Six protons and eight neutrons in the 0g9/2 shell with a quadrupole force: bounds on the lowest I = 0, T = 1 level

Six protons and eight neutrons occupy one j = 9/2 orbit, a finite basis of 20 states. In MeV,
H = −n₀ − 0.88 n₁ − 0.65 n₂ − 0.35 n₃ − 0.02 n₄ + 0.29 n₅ + 0.48 n₆ + 0.48 n₇ + 0.18 n₈ − 0.55 n₉,
where n_J counts the pairs of angular momentum J = 0, …, 9 (isospin 1 for even J, 0 for odd). The pair energies are those of a pure quadrupole–quadrupole attraction, rounded. Bound E, the lowest of the nine levels with total spin I = 0 and isospin T = 1.

Bounds are rounded outwards (lower ones down, upper ones up), and the certificate's collected terms down. Gaps and percentages come from the printed numbers.

⟨H⟩ depends only on the mean n_J ≥ 0, so minimizing it under any conditions that every state obeys bounds E from below. There are 14·13/2 = 91 pairs, so E ≥ 91·(−1) = −91. Written as a sum over pairs, T² fixes Y = n₀ + n₂ + n₄ + n₆ + n₈ at T(T + 1)/2 + 3·14·12/8 = 64. Likewise I² fixes X = 2 n₁ + 6 n₂ + 12 n₃ + 20 n₄ + 30 n₅ + 42 n₆ + 56 n₇ + 72 n₈ + 90 n₉ at I(I + 1) + 14·12·j(j + 1) = 4158. These sum rules give −50.53, at n₀ = 40, n₈ = 24 and n₉ = 27.

The square of the rank-k multipole operator (k = 2, …, 9) can't be negative. Recoupled into pairs, it is G_k = 14 + 2 Σ R_k(J) n_J ≥ 0, with R_k(J) = −10(−1)^J{9/2 9/2 J; 9/2 9/2 k} (a 6j symbol). The isovector one (k ≥ 1) is G′_k = 42 + 2 (Σ_(J even) − 3 Σ_(J odd)) R_k(J) n_J ≥ 0. The six holes form pairs too. In a channel of w = 2J + 1 (singlet) or 3(2J + 1) (triplet) states, reordering the operators counts h_J = n_J + w(1 − 2·14/20) ≥ 0 of them, so n₀ ≥ 6/5, n₁ ≥ 6/5, n₂ ≥ 6, n₃ ≥ 14/5, n₄ ≥ 54/5, n₅ ≥ 22/5, n₆ ≥ 78/5, n₇ ≥ 6, n₈ ≥ 102/5 and n₉ ≥ 38/5. The SO(5) quasi-spin Casimir gives n₀ = [(14 − v)(12 − v)/4 + t(t + 1) − 2]/10 at seniority v and reduced isospin t. State counting allows (v, t) = (0, 0), (4, 2), (4, 0) and (6, 1), with n₀ = 4, 12/5, 9/5 and 6/5, so n₀ ≤ 4.

Of these 28 inequalities the minimum violates 17. Each step imposes the violated one that raises the bound most. Only the closest runners-up are named, and bounds come from the unrounded minima.
1. G₉ = 14 − (92378 n₀ − 75582 n₁ + 50388 n₂ − 27132 n₃ + 11628 n₄ − 3876 n₅ + 969 n₆ − 171 n₇ + 19 n₈ − n₉)/46189 is −66.0 there. Imposing G₉ ≥ 0 gives E ≥ −32.54, at n₀ ≈ 20.23, n₁ ≈ 16.18, n₈ ≈ 43.77 and n₉ ≈ 10.82. In its place, G₃ (which was −74) would give −33.61, G′₃ (which was −109) would give −34.48 and G′₉ (which was −38) would give −35.36.
2. G′₉ = 42 − (92378 n₀ + 226746 n₁ + 50388 n₂ + 81396 n₃ + 11628 n₄ + 11628 n₅ + 969 n₆ + 513 n₇ + 19 n₈ + 3 n₉)/46189 is −77.9 there. Imposing G′₉ ≥ 0 gives E ≥ −21.00, at n₁ ≈ 4.28, n₂ ≈ 11.50, n₄ ≈ 33.55, n₈ ≈ 18.95 and n₉ ≈ 22.72. In its place, G′₂ (which was −54) would give −21.86, n₆ ≥ 78/5 would give −23.65 and G₃ (which was −87) would give −24.15.
3. G′₂ = 42 + (66 n₀ − 174 n₁ + 43 n₂ − 69 n₃ + n₄ + 57 n₅ − 32 n₆ + 96 n₇ − 12 n₈ − 108 n₉)/33 is −45.8 there. Imposing G′₂ ≥ 0 gives E ≥ −13.30, at n₁ ≈ 4.26, n₂ ≈ 13.07, n₄ ≈ 26.74, n₇ ≈ 7.42, n₈ ≈ 24.19 and n₉ ≈ 15.32. In its place, n₇ ≥ 6 would give −14.77.
4. Imposing n₆ ≥ 78/5 gives E ≥ −6.58, at n₁ ≈ 4.26, n₂ ≈ 15.93, n₄ ≈ 13.04, n₆ = 78/5, n₇ ≈ 9.04, n₈ ≈ 19.42 and n₉ ≈ 13.70. In its place, G₄ (which was −16) would give −9.51.
5. Imposing n₀ ≥ 6/5 gives E ≥ −6.04, at n₀ = 6/5, n₁ ≈ 4.26, n₂ ≈ 13.39, n₄ ≈ 14.52, n₆ = 78/5, n₇ ≈ 9.18, n₈ ≈ 19.29 and n₉ ≈ 13.57. In its place, G₃ (which was −2.9) would give −6.13.
6. G₃ = 14 − (6006 n₀ + 4550 n₁ + 2093 n₂ − 555 n₃ − 2429 n₄ − 2709 n₅ − 1120 n₆ + 1568 n₇ + 2940 n₈ − 1764 n₉)/3003 is −2.3 there. Imposing G₃ ≥ 0 gives E ≥ −5.68, at n₀ = 6/5, n₁ ≈ 4.03, n₂ ≈ 12.79, n₄ ≈ 15.66, n₆ = 78/5, n₇ ≈ 9.19, n₈ ≈ 18.75 and n₉ ≈ 13.78. In its place, G′₁ (which was −38) would give −5.97.
7. Imposing n₃ ≥ 14/5 gives E ≥ −5.21, at n₀ = 6/5, n₁ ≈ 2.75, n₂ ≈ 12.70, n₃ = 14/5, n₄ ≈ 14.29, n₆ = 78/5, n₇ ≈ 8.36, n₈ ≈ 20.22 and n₉ ≈ 13.09. In its place, G′₁ (which was −41) would give −5.60.
8. G′₁ = 42 − (198 n₀ − 570 n₁ + 174 n₂ − 450 n₃ + 118 n₄ − 234 n₅ + 30 n₆ + 78 n₇ − 90 n₈ + 486 n₉)/99 is −28 there. Imposing G′₁ ≥ 0 gives E ≥ −5.15, at n₀ = 6/5, n₁ ≈ 2.47, n₂ ≈ 13.84, n₃ = 14/5, n₄ ≈ 9.46, n₅ ≈ 6.27, n₆ = 78/5, n₇ ≈ 3.19, n₈ ≈ 23.90 and n₉ ≈ 12.27. In its place, n₅ ≥ 22/5 would give −5.17.
9. Imposing n₇ ≥ 6 gives E ≥ −4.28, at n₀ = 6/5, n₁ ≈ 0.242, n₂ ≈ 12.68, n₃ ≈ 8.22, n₄ ≈ 10.93, n₅ ≈ 0.899, n₆ = 78/5, n₇ = 6, n₈ ≈ 23.59 and n₉ ≈ 11.64. In its place, n₄ ≥ 54/5 would give −4.74.
10. Imposing n₅ ≥ 22/5 gives E ≥ −2.70, at n₀ = 6/5, n₁ ≈ 2.66, n₂ ≈ 11.78, n₃ = 14/5, n₄ ≈ 12.08, n₅ = 22/5, n₆ = 78/5, n₇ = 6, n₈ ≈ 23.34 and n₉ ≈ 11.14. In its place, n₁ ≥ 6/5 would give −3.89.
Now all 28 hold, and G₉, G′₉ and G′₂ are no longer tight. For a certificate, subtract the conditions with rounded multipliers, collect terms, and give all 91 pairs the lowest coefficient:
H ≥ H − 0.32246 h₆ − 0.11068 h₀ − 0.28994 G₃ − 0.068893 h₃ − 0.10514 G′₁ − 1.2437 h₇ − 0.55812 h₅ − 0.74465 (Y − 64) − 0.0095668 (X − 4158)
≥ 94.2353 − 1.0652 n₀ − 1.0652 n₁ − 1.0652 n₂ − 1.0652 n₃ − 1.0652 n₄ − 1.0652 n₅ − 1.0652 n₆ − 1.0653 n₇ − 1.0652 n₈ − 1.0652 n₉
≥ 94.2353 − 91·1.0653 ≥ −2.71. The unrounded certificate, which isn't printed, proves the stronger −2.70.
Leaving out one group at a time, the linear program falls to −6.59 without the hole pairs, to −4.05 without the odd-rank G_k and to −3.34 without the G′_k, and can spare seniority or the even-rank G_k.

Trial states in this sector bound E from above. The one of seniority 0, with n_J ≈ 4.00, 1.47, 6.82, 3.44, 12.27, 5.40, 17.73, 7.36, 23.18, 9.33, gives E ≤ 1.48. The best I = 0, T = 1 vector in 606 determinants (60 ms), with n_J ≈ 2.51, 1.91, 8.75, 3.84, 13.22, 4.63, 16.12, 6.03, 23.40, 10.59, gives E ≤ −1.13. (A state of greatest G₂ does as well, to two decimals.) The best vector's excess of 1.58 MeV over −2.71 comes from the certificate's terms (multiplier times value in the unrounded state), led by 0.10514·4.89 for G′₁ (33%), 0.28994·1.74 for G₃ (32%), 0.32246·0.518 for h₆ (11%), 0.11068·1.31 for h₀ (9%) and 0.55812·0.226 for h₅ (8%).

For O of the form a†a†a† (T1) or a†a†a (T2), the three-body terms of O†O + OO† ≥ 0 cancel, which leaves 49 matrix conditions on the n_J, of size ≤ 10. Step 10 violates 15, above all T2 at rank 11/2 and isospin 1/2. That one implies −2 n₀ + 40 n₁ − 33 n₂ + 125 n₃ − 17 n₄ + 66 n₅ − 3 n₆ + 20 n₇ + 13 n₈ − 56 n₉ ≥ 0, where step 10 has −97, and this cut alone gives −2.61. With all 49, a minimum (uncertified) has n_J ≈ 2.40, 1.97, 9.18, 3.83, 13.33, 4.40, 15.60, 6.00, 23.49, 10.80.
conditions | E ≥ | gap | time
sum rules | −50.53 | 893% | <1 ms
linear program | −2.70 | 28% | 4 ms
+ T1 | −2.70 | 28% | 30 ms
+ T2 | −1.78 | 12% | 0.1 s
Gaps to the upper bound are shares of the 5.53 MeV of binding below 4.40, the mean energy of all T = 1 states. So −1.78 ≤ E ≤ −1.13 MeV, with the lower bound from the T2 row, whose own certificate isn't printed.

Nearby spins have these numbers of levels, two lower bounds and upper bound.
I | levels | linear program | + T1, T2 | E ≤
0 | 9 | −2.70 | −1.78 | −1.13
1 | 10 | −2.68 | −1.74 | 0.64
2 | 27 | −2.64 | −1.74 | −0.91
3 | 26 | −2.59 | −1.69 | 0.82
4 | 39 | −2.51 | −1.62 | −0.48
5 | 35 | −2.41 | −1.54 | 1.14
6 | 44 | −2.30 | −1.43 | 0.13
7 | 37 | −2.17 | −1.25 | 0.80
The lowest T = 1 level lies at or below −1.13. Run on all 21 possible spins, listed or not, the linear program leaves I ≤ 12 for it, the least bound among the rest being −0.96 at I = 13. Adding T1 and T2 leaves I ≤ 7, the least bound among the rest being −1.02 at I = 8.